Weighted clusters for the spin-1/2 Heisenberg model in a field on the octahedral lattice, h = 3

Spins 1/2 sit on the infinite octahedral lattice (corner-sharing octahedra, as the anions of a cubic perovskite). Its 3D cell has three sites (A1 to A3), and A2(−1,0,0) is A2 shifted by (−1,0,0) cells. Each cell's twelve bonds are equivalent, with J = 1: A1–A2, A1–A2(−1,0,0), A1–A2(0,0,1), A1–A2(−1,0,1), A1–A3, A1–A3(−1,0,0), A1–A3(0,1,0), A1–A3(−1,1,0), A2–A3, A2–A3(0,1,0), A2–A3(0,0,−1), A2–A3(0,1,−1).
H = Σ J Sᵢ·Sⱼ − h Σ Sᶻᵢ counts each bond once, with h = 3 and ħ = 1. Bound the ground-state energy per site, e.

Bounds are rounded outwards (lower ones down, upper ones up), and a tiny safety margin can shift even round values. Unless stated otherwise, gaps and percentages come from the printed numbers.

Let c be the mean of ⟨S·S⟩ over the bonds and m that of ⟨Sᶻ⟩ over the sites. Then e = 4c − 3m. Let each bond take the field 0.375 |J| from each end. One bond splits by its total Sᶻ, with levels −0.75, 0.25, −0.125, 0.625. Term by term, e ≥ −4 × 0.75 = −3.0000.

Any state bounds e from above. These repeat a unit along the given cell vectors, perhaps with commuting or disjoint gates on top, so that interval arithmetic can evaluate them on the infinite lattice.
optimized unit | repeated by | e ≤
three unentangled spins | (1,0,0) (0,1,0) (0,0,1) | −0.875 + 10⁻⁶
three spins with 12 commuting gates exp(−iθSᶻSᶻ), one a bond, in local axes | (1,0,0) (0,1,0) (0,0,1) | −0.9828
one 12-site cluster | (1,1,−2) (1,0,1) (0,1,1) | −0.9464
one 12-site cluster joined by three 4-site gates | (1,0,1) (1,0,−1) (0,2,0) | −0.9851

For Anderson's cluster bound, spread one cell's total couplings, 12 for c and −9 for m, over the matching terms in a cluster, to make an operator W. Averaged over its symmetry copies, ⟨W⟩ = 3e in the ground state, so e ≥ λ/3 for its lowest eigenvalue λ. The weights can be tuned, and other terms added with weights that cancel over equivalent places, since neither changes that average. These are six of 48 clusters tried with tuned weights, each the best trade-off of bound and simplicity in its size range, except V, picked as a weaker contrast:
I, A1 with four of its eight neighbours: A1, A2(−1,0,0), A3(−1,0,0), A3(−1,1,0), A2(−1,0,1)
II, a square with two of its 18 neighbours: A1, A2, A1(1,0,0), A2(0,0,1), A3, A3(0,1,0)
III, A1 with its eight neighbours: A1, A2, A3, A2(−1,0,0), A2(0,0,1), A3(−1,0,0), A3(0,1,0), A2(−1,0,1), A3(−1,1,0)
IV, A1 with its eight neighbours and two further sites: A1, A2, A3, A2(−1,0,0), A2(0,0,1), A3(−1,0,0), A3(0,1,0), A2(−1,0,1), A3(−1,1,0), A1(1,0,0), A1(−1,0,0)
V, a triangle with six of its 15 neighbours and three further sites: A1, A2, A3, A1(0,−1,0), A1(0,0,−1), A2(−1,0,0), A2(0,−1,0), A3(−1,0,0), A3(0,0,−1), A1(0,−1,−1), A2(−1,−1,0), A3(−1,0,−1)
VI, a triangle with eleven of its 15 neighbours: A1, A2, A3, A2(0,0,1), A1(1,0,0), A3(0,1,0), A1(0,−1,0), A3(−1,0,0), A2(−1,0,0), A2(0,−1,0), A1(0,0,−1), A3(0,0,−1), A1(1,0,−1), A3(0,1,−1)

The table has certified lower bounds on e, with the number of free weights in brackets. The gap is from a row's best bound to the best trial state's energy, relative to that energy's magnitude, 0.9851.
cluster | sites | bonds | equal weights | tuned weights | added pair terms | added three-site terms | gap | seconds
I | 5 | 8 | −1.3001 | −1.2307 (2) | −1.2268 (4) | −1.1680 (8) | 19% | 0.1
II | 6 | 12 | −1.1667 | none free | none free | none free | 18% | 0.2
III | 9 | 16 | −1.3751 | −1.1368 (2) | −1.1281 (4) | −1.1196 (8) | 14% | 2
IV | 11 | 24 | −1.2515 | −1.1191 (4) | −1.1008 (10) | −1.0896 (24) | 11% | 4
V | 12 | 24 | −1.2282 | none free | none free | none free | 25% | 0.5
VI | 14 | 29 | −1.2418 | −1.1084 (23) | −1.0927 (103) | not run | 11% | 64
On IV, tuned weights close 50% of the gap from −1.2515, added pair terms 6.9% and added three-site terms 4.2%. The 11 sites of IV beat the 12 of V by 0.1386.

Number the sites of IV from 1 to 11. Each row's terms share its weight evenly.
for | terms | equal weight | mean in a ground state of that W | tuned weight
c | 1–2, 1–3, 1–4, 1–5, 1–6, 1–7, 1–8, 1–9 | 4 | −0.304 | 7.084
c | 2–3, 2–7, 3–5, 4–6, 4–9, 5–7, 6–8, 8–9 | 4 | 0.250 | 3.111
c | 2–10, 3–10, 4–11, 5–10, 6–11, 7–10, 8–11, 9–11 | 4 | −0.373 | 1.805
m | 1 | −9/11 | −0.357 | −2.649
m | 2, 3, 4, 5, 6, 7, 8, 9 | −72/11 | 0.434 | −5.397
m | 10, 11 | −18/11 | −0.308 | −0.954
Equal weights let c be −0.373 on 2–10 but 0.250 on the equivalent 2–3. Tuning gives these two terms the weights 0.23 and 0.39, and both means become −0.134 in a mixture of the tuned W's lowest states. For total Sᶻ = 1/2, 3/2, 5/2, 7/2, 9/2, W's lowest levels are −3.0691, −3.3570, −3.3576, −3.3574, −3.2467, and no other sector goes below the least of them. With these rounded weights, interval Cholesky factorization proves W ≥ −3.3577, so e ≥ −1.1193. The table's −1.1191 comes from a separate certificate, with the weights tuned to seven decimals.

That optimum still tells apart operators that the lattice makes equivalent. Added terms equalize the sets (a), (b) and (c) in turn, each the best of up to four tried, using four of the six further free weights.
set | added terms | mean just before its turn | weight
(a) | Sᶻ₁Sᶻ₂, Sᶻ₁Sᶻ₃, Sᶻ₁Sᶻ₄, Sᶻ₁Sᶻ₅, Sᶻ₁Sᶻ₆, Sᶻ₁Sᶻ₇, Sᶻ₁Sᶻ₈, Sᶻ₁Sᶻ₉ | −0.042 | 0.79
(a) | Sᶻ₂Sᶻ₃, Sᶻ₂Sᶻ₇, Sᶻ₄Sᶻ₆, Sᶻ₄Sᶻ₉, Sᶻ₃Sᶻ₅, Sᶻ₅Sᶻ₇, Sᶻ₆Sᶻ₈, Sᶻ₈Sᶻ₉ | −0.008 | 1.29
(a) | Sᶻ₂Sᶻ₁₀, Sᶻ₃Sᶻ₁₀, Sᶻ₅Sᶻ₁₀, Sᶻ₇Sᶻ₁₀, Sᶻ₄Sᶻ₁₁, Sᶻ₆Sᶻ₁₁, Sᶻ₈Sᶻ₁₁, Sᶻ₉Sᶻ₁₁ | −0.042 | −2.08
(b) | Sᶻ₁Sᶻ₁₀, Sᶻ₁Sᶻ₁₁ | 0.121 | −1.89
(b) | Sᶻ₂Sᶻ₅, Sᶻ₃Sᶻ₇, Sᶻ₄Sᶻ₈, Sᶻ₆Sᶻ₉ | 0.136 | 1.89
(c) | SˣSˣ + SʸSʸ on 1–10, 1–11 | 0.103 | −1.78
(c) | SˣSˣ + SʸSʸ on 2–5, 3–7, 4–8, 6–9 | 0.126 | 1.78
The six earlier weights are now 7.18, 3.26, 1.56, −2.71, −6.14, −0.15. With this rounding, W ≥ −3.3035, so e ≥ −1.1012, a gain of 0.0181. With unrounded weights, the three steps bring 53%, 5% and 42% of the gain. The table's −1.1008 comes from a separate certificate, with all ten free weights tuned to seven decimals.

The best lower bound is the table's entry for IV with added three-site terms, whose certificate isn't printed. So −1.0896 ≤ e ≤ −0.9851, which is 0.1101 to 0.2146 below the unentangled state's −0.875. Diagonalizing 12 sites with periods (1,1,1) (1,1,−1) (1,−1,1) gives an uncertified −1.0000.
uncertified mean | optimum of cluster IV | best trial state | difference × coefficient in e
c | −0.1262 | −0.0936 | 0.1304
m | 0.1949 | 0.2035 | −0.0258
The last column adds up to 0.1046, which differs from cluster IV's gap of 0.1045 owing to rounding.

Retuning cluster IV, without added terms, at other values of h gives these bounds, beside its uncertified means:
h | e ≥ | c | m
0 | −0.8001 | −0.20 | 0.00
1 | −0.8392 | −0.19 | 0.07
2 | −0.9368 | −0.17 | 0.14
4 | −1.3229 | −0.07 | 0.26
5 | −1.6343 | 0.01 | 0.34
7 | −2.5001 | 0.25 | 0.50
Used as a trial state at another h, the original ground state has energy e + (−m)(h − 3), which can't be below that row's bound. Since e ≤ −0.9851, h = 5 gives m ≤ (−1.6343 + 0.9851)/(−2) ≤ 0.325 and h = 1 gives m ≥ (−0.8392 + 0.9851)/2 ≥ 0.072.